A local average in the hard-core lattice gas on a three-dimensional net with coordination 4 and 6

The infinite net has sites A and B in each cell (x,y,z). The bonds are A–A(0,0,1), A–B, A–B(−1,0,0), B–B(0,1,0), B–B(0,1,−1) and their translates, where a bare letter means cell 0. Each site holds n = 0 or 1 particles. The Boltzmann weight has a factor (1 − nᵢnⱼ) for each bond and (1/3)^nᵢ for each site. Bound ⟨nᵢ⟩ on site A, averaged over the lattice's symmetries, in any periodic Gibbs state.

Bounds are rounded outwards (lower ones down, upper ones up), and the gaps between them come from the printed numbers.

Averaging over lattice symmetries keeps a state Gibbs. In a Gibbs state any finite set of free sites has Boltzmann probabilities given its boundary (the Dobrushin–Lanford–Ruelle equations), but the boundary's distribution is unknown. So any quantity's average lies between its least and greatest conditional mean, and terms that average to zero by symmetry may be added to it first. The tables give these conditional means, with one boundary state for each distinct row of means, and in each ⟨X⟩ is the wanted average. Boundary states that break an exclusion, or leave the free sites no allowed state, cannot occur and are left out.

Let site 0 = A be free, with the boundary 1 = A(0,0,1), 2 = A(0,0,−1), 3 = B, 4 = B(−1,0,0). Take X = n₀ and Y = (n₁ + n₂)/2. By symmetry ⟨X⟩ = ⟨Y⟩.
boundary | odds 0:1 | X | Y | X − (X − Y) | X − (1/5)(X − Y)
0000 | 3:1 | 1/4 | 0 | 0 | 1/5
0001 | 1:0 | 0 | 0 | 0 | 0
0100 | 1:0 | 0 | 1/2 | 0.500 | 0.100
1100 | 1:0 | 0 | 1 | 1.000 | 1/5
X − (X − Y) is least at 0000 and 0001, so ⟨X⟩ ≥ 0. X − (1/5)(X − Y) is greatest at 0000 and 1100, so ⟨X⟩ ≤ 1/5.

Let sites 0 = B(−1,0,0) and 1 = A be free, with the boundary 2 = A(−1,0,0), 3 = B(−1,1,0), 4 = B(−1,−1,0), 5 = B(−1,1,−1), 6 = B(−1,−1,1), 7 = A(0,0,1), 8 = A(0,0,−1), 9 = B. Take X = n₁, Y = (n₇ + n₈)/2, V = n₀ and W = n₉. By symmetry ⟨X⟩ = ⟨Y⟩ and ⟨V⟩ = ⟨W⟩.
boundary | odds 00:01:10 | X | Y | V | W | X − (8/27)(X − Y) − (4/27)(V − W) | X − (1/5)(X − Y)
00000000 | 3:1:1 | 1/5 | 0 | 1/5 | 0 | 1/9 | 0.160
00000001 | 3:0:1 | 0 | 0 | 1/4 | 1 | 1/9 | 0
00000010 | 3:0:1 | 0 | 1/2 | 1/4 | 0 | 1/9 | 0.100
00000011 | 3:0:1 | 0 | 1/2 | 1/4 | 1 | 0.259 | 0.100
00000110 | 3:0:1 | 0 | 1 | 1/4 | 0 | 0.259 | 1/5
00000111 | 3:0:1 | 0 | 1 | 1/4 | 1 | 0.407 | 1/5
00001000 | 3:1:0 | 1/4 | 0 | 0 | 0 | 0.176 | 1/5
00001001 | 1:0:0 | 0 | 0 | 0 | 1 | 0.148 | 0
00001010 | 1:0:0 | 0 | 1/2 | 0 | 0 | 0.148 | 0.100
00001011 | 1:0:0 | 0 | 1/2 | 0 | 1 | 0.296 | 0.100
00001110 | 1:0:0 | 0 | 1 | 0 | 0 | 0.296 | 1/5
00001111 | 1:0:0 | 0 | 1 | 0 | 1 | 0.444 | 1/5
X − (8/27)(X − Y) − (4/27)(V − W) is least at 00000000, 00000001 and 00000010, so ⟨X⟩ ≥ 1/9. X − (1/5)(X − Y) is greatest at 00000110, 00000111 and three other rows, so ⟨X⟩ ≤ 1/5.

Let sites 0 = A and 1 = A(0,0,1) be free, with the boundary 2 = A(0,0,−1), 3 = B, 4 = B(−1,0,0), 5 = A(0,0,2), 6 = B(0,0,1), 7 = B(−1,0,1). Take X = (n₀ + n₁)/2 and Y = (n₂ + n₅)/2. By symmetry ⟨X⟩ = ⟨Y⟩.
boundary | odds 00:01:10 | X | Y | X − (X − Y) | X − (1/8)(X − Y)
000000 | 3:1:1 | 1/5 | 0 | 0 | 7/40
000001 | 3:0:1 | 1/8 | 0 | 0 | 0.109
000100 | 3:0:1 | 1/8 | 1/2 | 0.500 | 0.172
001001 | 1:0:0 | 0 | 0 | 0 | 0
001100 | 1:0:0 | 0 | 1/2 | 0.500 | 0.063
100100 | 1:0:0 | 0 | 1 | 1.000 | 0.125
X − (X − Y) is least at 000000, 000001 and 001001, so ⟨X⟩ ≥ 0. X − (1/8)(X − Y) is greatest at 000000, so ⟨X⟩ ≤ 7/40.

Using every such identity gives a linear program for the boundary states' probabilities. Each row below adds one set of free sites, which replaces any that it contains. Gaps are relative to |⟨nᵢ⟩|, which is 0.146 at the last row's midpoint.
region added | unknowns | ⟨nᵢ⟩ ≥ | ⟨nᵢ⟩ ≤ | gap | time
each single site | 30 | 0.099 | 0.200 | 69% | 0.02 s
A, A(0,0,1) | 45 | 0.099 | 0.166 | 46% | 0.02 s
B(−1,0,0), A | 120 | 0.123 | 0.155 | 22% | 0.03 s
B(0,1,−1), B | 312 | 0.128 | 0.155 | 18% | 0.09 s
A, A(0,0,1), A(0,0,2) | 372 | 0.132 | 0.155 | 16% | 0.1 s
A, B, A(1,0,0) | 480 | 0.138 | 0.155 | 12% | 0.1 s
A, A(0,0,1), A(0,0,2), A(0,0,3) | 684 | 0.138 | 0.154 | 11% | 0.2 s
A, A(0,0,1), A(0,0,2), A(0,0,3), A(0,0,4) | 1,500 | 0.138 | 0.154 | 11% | 2 s

In row 5, the range is [0.000, 0.251] from one region and its own symmetries alone, [0.118, 0.165] with identities between single sites and [0.131, 0.156] with those between pairs. Using translations as the only lattice symmetry gives [0.128, 0.157]. With the weight (1/3)^(nᵢ) changed to w^(nᵢ), row 5 gives [0.078, 0.083] at w = 1/8, [0.104, 0.114] at w = 1/5, [0.153, 0.193] at w = 1/2 and [0.166, 0.222] at w = 2/3.